A correlation in the Ashkin–Teller model on the hyperhoneycomb lattice

The infinite hyperhoneycomb lattice has sites A, B, C and D in each cell (x,y,z). The bonds are A–B, A–B(0,−1,0), A–D(0,0,−1), B–C, C–D, C–D(−1,0,0) and their translates, where a bare letter means cell 0. Each site has an arrow at 0, 1, 2 or 3 right angles. δᵢⱼ is 1 for parallel arrows, oᵢⱼ is 1 for opposite ones, and both are otherwise 0. The Boltzmann weight has a factor 2^δᵢⱼ · (3/4)^oᵢⱼ for each bond. Bound ⟨δᵢⱼ⟩ on sites A and B, averaged over the lattice's symmetries, in any periodic Gibbs state.

Bounds are rounded outwards (lower ones down, upper ones up), and the gaps between them come from the printed numbers.

Averaging over lattice symmetries and rotations and reflections of all the spins together keeps a state Gibbs. In a Gibbs state any finite set of free sites has Boltzmann probabilities given its boundary (the Dobrushin–Lanford–Ruelle equations), but the boundary's distribution is unknown. So any quantity's average lies between its least and greatest conditional mean, and terms that average to zero by symmetry may be added to it first. The tables give these conditional means, with one boundary state for each distinct row of means, and in each ⟨X⟩ is the wanted average.

Let site 0 = A be free, with the boundary 1 = B, 2 = B(0,−1,0), 3 = D(0,0,−1). Take X = (δ₀₁ + δ₀₂)/2.
boundary | odds 0:1:2:3 | X
000 | 512:64:27:64 | 512/667
001 | 64:32:9:12 | 64/117
002 | 24:8:9:8 | 24/49
010 | 64:32:9:12 | 16/39
012 | 6:8:6:3 | 7/23
020 | 24:8:9:8 | 33/98
021 | 6:8:6:3 | 6/23
X is least at 021, so ⟨X⟩ ≥ 6/23. X is greatest at 000, so ⟨X⟩ ≤ 512/667.

Let sites 0 = B(0,−1,0) and 1 = A be free, with the boundary 2 = A(0,−1,0), 3 = C(0,−1,0), 4 = B, 5 = D(0,0,−1). Take X = δ₀₁, Y = (δ₀₂ + δ₁₄)/2, V = o₀₁ and W = (o₀₂ + o₁₄)/2. By symmetry ⟨X⟩ = ⟨Y⟩ and ⟨V⟩ = ⟨W⟩.
boundary | X | Y | V | W | X − (1/8)(X − Y) + (2/9)(V − W) | X + (5/7)(X − Y) − (1/6)(V − W)
0000 | 0.6130 | 0.6976 | 0.0816 | 0.0577 | 0.629 | 0.549
0001 | 26/53 | 0.550 | 6/53 | 0.086 | 0.504 | 0.444
0002 | 0.4484 | 467/918 | 0.1682 | 49/306 | 0.458 | 0.404
0010 | 26/53 | 0.482 | 6/53 | 0.096 | 0.493 | 0.494
0011 | 0.3657 | 0.5861 | 0.1371 | 0.0824 | 0.405 | 0.199
0012 | 64/187 | 0.468 | 39/187 | 0.119 | 0.378 | 0.237
0013 | 0.393 | 0.441 | 121/821 | 0.185 | 0.391 | 0.365
0020 | 0.4484 | 196/459 | 0.1682 | 37/153 | 0.429 | 0.476
0021 | 64/187 | 0.439 | 39/187 | 0.148 | 0.368 | 0.263
0022 | 13312/46067 | 3584/6581 | 14067/46067 | 6003/46067 | 2368/6581 | 0.077
0101 | 146/303 | 39/101 | 12/101 | 23/202 | 0.471 | 0.549
0102 | 8/19 | 0.356 | 3/19 | 0.202 | 0.403 | 0.475
0103 | 8/19 | 0.407 | 3/19 | 0.120 | 0.428 | 0.425
0112 | 8/19 | 4/11 | 3/19 | 3/22 | 0.419 | 0.458
0113 | 8/19 | 0.3440 | 3/19 | 0.1981 | 0.402 | 0.483
0120 | 8/19 | 0.320 | 3/19 | 0.238 | 0.391 | 0.507
0121 | 8/19 | 0.320 | 3/19 | 0.153 | 0.410 | 0.492
0123 | 0.3533 | 0.3385 | 0.2015 | 0.1615 | 0.360 | 0.357
0131 | 8/19 | 0.308 | 3/19 | 0.234 | 0.390 | 0.514
0202 | 104/239 | 147/478 | 39/239 | 147/478 | 0.387 | 3683/6692
0213 | 24/59 | 69/236 | 9/59 | 69/236 | 0.361 | 0.512
X − (1/8)(X − Y) + (2/9)(V − W) is least at 0022, so ⟨X⟩ ≥ 2368/6581. X + (5/7)(X − Y) − (1/6)(V − W) is greatest at 0202, so ⟨X⟩ ≤ 3683/6692.

Using every such identity gives a linear program for the boundary states' probabilities. Each row below adds one set of free sites, which replaces any that it contains. Gaps are relative to |⟨δᵢⱼ⟩ − 1/4|, the distance from random states, which is 0.171 at the Monte Carlo estimate ⟨δᵢⱼ⟩ ≈ 0.421.
region added | unknowns | ⟨δᵢⱼ⟩ ≥ | ⟨δᵢⱼ⟩ ≤ | gap | time
each single site | 7 | 0.260 | 0.768 | 297% | <0.01 s
B(0,−1,0), A | 24 | 0.363 | 0.550 | 109% | <0.01 s
D(0,0,−1), A | 37 | 0.363 | 0.550 | 109% | 0.02 s
A, B, A(0,1,0) | 89 | 0.391 | 0.509 | 69% | 0.06 s
B(0,−1,0), C(0,−1,0), A | 164 | 0.397 | 0.478 | 47% | 0.2 s
B(0,−1,0), A, B, A(0,1,0) | 376 | 0.401 | 0.465 | 37% | 2 s

In row 5, the range is [0.316, 0.571] from one region and its own symmetries alone, the same with identities between single sites and [0.396, 0.478] with those between pairs. With the weight 2^(δᵢⱼ) changed to w^(δᵢⱼ), row 5 gives [0.309, 0.317] at w = 5/4, [0.344, 0.367] at w = 3/2, [0.457, 0.722] at w = 3 and [0.504, 0.939] at w = 5.